12 particles with the Coulomb repulsion 1/r in a periodic 2D cell

12 identical classical particles lie in a periodic cell of area 12, which is a 60° rhombus. They and their images interact by v(r) = 1/r, in a uniform neutralizing background. Enclose e₀, the least value of the energy per particle e.

Bounds, including the one on the difference from the infinite crystal, are rounded outwards (lower ones down, upper ones up) after allowing for numerical error, which can move even a round value. Gaps come from the printed bounds.

The edges are 3.722, 3.722, and the wave exp(2πik·x) with indices (n₁ n₂) has k² = q/10.392, where q = n₁² + n₂² − n₁n₂. Take Ewald's split v = s + w with s = erfc(√π r)/r, and let a hat denote the Fourier transform. Then e = b + ½ Σ s(r) + ½ Σ m ŵ(k). The first sum is over a particle's partners and images, averaged over particles, and the second over k ≠ 0, with m = |Σ exp(2πik·x)|²/144. The constant is b = [−ŝ(0) − w(0)]/2 = −2. Both sums are nonnegative, so e₀ ≥ −2.0001.

A Bravais lattice fits if its reciprocal basis has integer indices with determinant ±12. The best found are:
basis | q | first three r (partners) | ½ Σ s | ½ Σ m ŵ | e, at most
(2 4) (2 −2) | 12, 12 | 1.075 (6), 1.861 (6), 2.149 (6) | 0.0197421053 | 0.0197421053 | −1.960515789
(3 0) (1 4) | 9, 13 | 0.931 (2), 1.118 (2), 1.241 (2) | 0.0272 | 0.0272 | −1.9456
(3 3) (2 −2) | 9, 12 | 0.931 (2), 1.075 (2), 1.422 (4) | 0.02823 | 0.02823 | −1.9435
(1 3) (4 0) | 7, 16 | 0.821 (2), 1.241 (2), 1.352 (2) | 0.05041 | 0.05041 | −1.8991
None of 304 numerical descents beats the first.

Following Delsarte and Yudin, move a function g(x) = Σ g_k cos(2πk·x)/12 from the first sum to the second. Both stay nonnegative if g lies below s summed over images and g_k ≥ −ŵ(k), and the bound rises by [g₀ − g(0)]/2. Linear programs find g, and Taylor bounds on boxes prove the inequality. Gaps are relative to the 0.0395 between b and the upper bound. Unused waves have g_k = 0, so their ½ Σ m ŵ is dropped, which is listed for the best trial on the same scale. The relaxed (dual) optimum can give an unused wave an impossible m ≤ −0.002, and the first with k² < 5.5 is named.
q up to | waves | lower bound | gap | dropped | violated | seconds
3 | 12 | −1.9941 | 85% | 50% | m(2 2) = −0.33 | 0.1
4 | 18 | −1.9831 | 57% | 50% | m(3 2) = −0.14 | 0.1
9 | 36 | −1.9803 | 50% | 50% | – | 0.2
21 | 84 | −1.96052093 | 0.013% | under 0.1% | – | 0.2 (second of two passes)
31 | 120 | −1.96052092 | 0.013% | under 0.1% | – | 0.06
52 | 198 | −1.960515854 | 0.00016% | under 0.1% | – | 0.07 (second of two passes)
So −1.960515854 ≤ e₀ ≤ −1.960515789. The smallest gaps also reflect the solver's tolerance, which tightens from row to row.

Some waves of the best certificate, with m averaged over those related by symmetry (uncertified; 0 means zero within the solvers' tolerance):
indices | number | q | k | ŵ | ŵ + g_k | m, relaxed | m, trial
(1 1) | 6 | 1 | 0.310 | 1.41 | 1.37 | 0 | 0
(2 1) | 6 | 3 | 0.537 | 0.331 | 0.282 | 0 | 0
(2 2) | 6 | 4 | 0.620 | 0.193 | 0.146 | 0 | 0
(3 2) | 12 | 7 | 0.821 | 0.0483 | 0.0112 | 0 | 0
(3 3) | 6 | 9 | 0.931 | 0.0211 | 1.4×10⁻⁵ | 0 | 0
(4 2) | 6 | 12 | 1.075 | 0.00658 | 0 | 1 | 1
(4 3) | 12 | 13 | 1.118 | 0.00452 | 6.8×10⁻⁶ | 0 | 0
(4 4) | 6 | 16 | 1.241 | 0.00151 | 2.3×10⁻⁵ | 0 | 0
(5 3) | 12 | 19 | 1.352 | 0.000518 | 0.0012 | 0 | 0

The infinite triangular crystal has e = −1.960515789. The trial matches that, and nothing in this cell is more than 6.5×10⁻⁸ lower.